13 + 4 + 3 unequal charges on the sphere S³ with the Coulomb repulsion 1/r

20 classical particles lie on the unit sphere in ℝ⁴: 13 of kind A with charge q = 1, 4 of kind B with charge q = 2 and 3 of kind C with charge q = 3. A pair at chord distance r has the energy qq′ times 1/r. Enclose the lowest total energy E₀.

Bounds are rounded outwards (lower ones down, upper ones up). Unless stated otherwise, gaps come from the printed bounds.

With t = x·y = 1 − r²/2, two unit charges have f(t) = 1/(2 − 2t)^(1/2). The zonal polynomials of S³ are P₁ = t, P₂ = (4t² − 1)/3, P₃ = 2t³ − t, P₄ = (16t⁴ − 12t² + 1)/5, … By the addition theorem, Σ_ij z_i z_j P_k(t_ij) ≥ 0 for any weights z.

First take z = q. Then any h = Σ c_k P_k ≤ f with c₁, c₂, … ≥ 0 gives E₀ ≥ [900c₀ − 56h(1)]/2, as Σq = 30 and Σq² = 56. That is the Delsarte–Yudin problem for M = 225/14 ≈ 16.071 equal particles. If their low multipoles vanished, a particle's partners would have Σ t^j = M⟨t^j⟩ − 1, with the uniform average ⟨t^j⟩, that is −1, 3.0179, −1, 1.0089, −1, … The best h of degree m touches f at the nodes t of their Gauss or Radau rule, with weights w, and proves 28 Σ w f. The table uses the unrounded t and w.
m | t (w) | f(t) | lower bound
1 | −0.066 (15.07) | 0.6848 | 288.9
2 | −1 (2.76), 0.143 (12.31) | 0.5000, 0.7640 | 301.97
3 | −0.583 (6.37), 0.312 (8.7) | 0.5619, 0.8528 | 307.97
4 | −1 (0.51), −0.497 (6.45), 0.335 (8.11) | 0.5000, 0.5779, 0.8672 | 308.45

A single h touches f at the same t for all pairs, whatever their charges. Instead give pairs of the kinds a and b their own h_ab = c_ab + Σ G_k[a, b] P_k ≤ f. If the matrices G_k are positive semidefinite, each multipole term T_k = ½ Σ_ij q_i q_j G_k[a_i, a_j] P_k(t_ij) is nonnegative, and E is a constant plus Σ_pairs qq′(f − h_ab) + Σ T_k. A certificate of degree 3, checked in interval arithmetic, is
h_AA = 0.78826 + 0.4969 P₁ + 0.2933 P₂ + 0.1492 P₃
h_AB = 0.78513 + 0.4714 P₁ + 0.2601 P₂ + 0.1098 P₃
h_AC = 0.78034 + 0.449 P₁ + 0.2309 P₂ + 0.0844 P₃
h_BB = 0.77996 + 0.4474 P₁ + 0.2308 P₂ + 0.0809 P₃
h_BC = 0.77403 + 0.4261 P₁ + 0.2048 P₂ + 0.0621 P₃
h_CC = 0.76754 + 0.4059 P₁ + 0.1818 P₂ + 0.0478 P₃
The G_k pass an exact positivity test, with determinants 7.4×10⁻⁹, 6.2×10⁻¹⁰, 7.8×10⁻¹⁰. The constant is qq′c_ab for each pair, less ½q² Σ_k G_k[a, a] for each particle:
E₀ ≥ 78 × 0.78826 + 104 × 0.78513 + 117 × 0.78034 + 24 × 0.77996 + 72 × 0.77403 + 27 × 0.76754 − 6.5 × 0.9394 − 8 × 0.7591 − 13.5 × 0.6355 = 308.85221.

Semidefinite programs give the best certificates. The middle columns are the dual optimum's nearest shell with at least 0.05 partners, as t (partners), and are uncertified.
degree | A around A | A around B | A around C | B around B | B around C | C around C | lower bound | seconds
1 | −0.005 (12) | −0.041 (13) | −0.077 (13) | −0.077 (3) | −0.115 (4) | −0.154 (2) | 289.1 | 0.1
2 | 0.238 (10.04) | 0.183 (11.18) | 0.125 (9.35) | 0.124 (1.79) | 0.062 (3.66) | −0.004 (2) | 302.35 | 0.2
3 | 0.466 (6.31) | 0.373 (6.08) | 0.273 (8.98) | 0.274 (3) | 0.17 (2.11) | 0.062 (1.28) | 308.86 | 0.2
4 | 0.539 (4.94) | 0.41 (5.95) | 0.292 (8.36) | 0.277 (2.69) | 0.167 (2) | 0.049 (1.64) | 309.814 | 0.3
5 | 0.541 (4.85) | 0.41 (6.41) | 0.334 (6.54) | 0.27 (2.27) | 0.179 (2.08) | 0.078 (2) | 310.036 | 0.3
9 | 0.535 (4.67) | 0.42 (6.53) | 0.329 (6.9) | 0.288 (1.46) | 0.191 (2.51) | 0.093 (1.34) | 310.077 | 0.7
16 | 0.535 (4.67) | 0.42 (6.53) | 0.329 (6.9) | 0.288 (1.46) | 0.191 (2.51) | 0.093 (1.34) | 310.077 | 1.4

The best of 800 numerical descents has its nearest pairs in these ranges (up to four in a row).
pairs | t (partners) | energy of all such pairs
A around A | 0.62 to 0.41 (4.92), 0.35 to 0.27 (0.46), 0.18 (0.15), 0.1 to 0.07 (0.31) | 63.249
A around B | 0.51 to 0.37 (5), 0.17 to 0.16 (0.5), 0.01 to −0.02 (0.5), −0.19 to −0.35 (2.75) | 76.738
A around C | 0.4 to 0.28 (5.33), −0.09 (0.33), −0.23 to −0.41 (2.67), −0.48 to −0.75 (4) | 82.123
B around B | 0.35 to 0.25 (2), −0.51 to −0.57 (1) | 18.066
B around C | 0.2 to 0.14 (2.67), −0.63 to −0.67 (1), −0.85 (0.33) | 50.294
C around C | 0.11 to 0.09 (1.33), 0.01 (0.67) | 19.848
So 310.077 ≤ E₀ ≤ 310.318. Relative to the correlation energy (the 47.89 saved over random positions), the gap is 3.9% with a single h of degree 4, and with matrices 44% at degree 1, 17% at 2, 3.0% at 3, 1.1% at 4, 0.59% at 5, 0.50% at 9 and 0.50% at 16.

From unrounded values, the last gap comes from f − h on AA pairs (19%), f − h on AB pairs (17%), T₅ (16%), f − h on AC pairs (13%) and other terms, each no larger (35% in all). In the degree-16 certificate, the top eigenvectors of G₁, G₂, …, times the charges, weight a C 2.62, 2.13, 1.44, 0.56, −0.57 times as much as an A, against the charge ratio 3.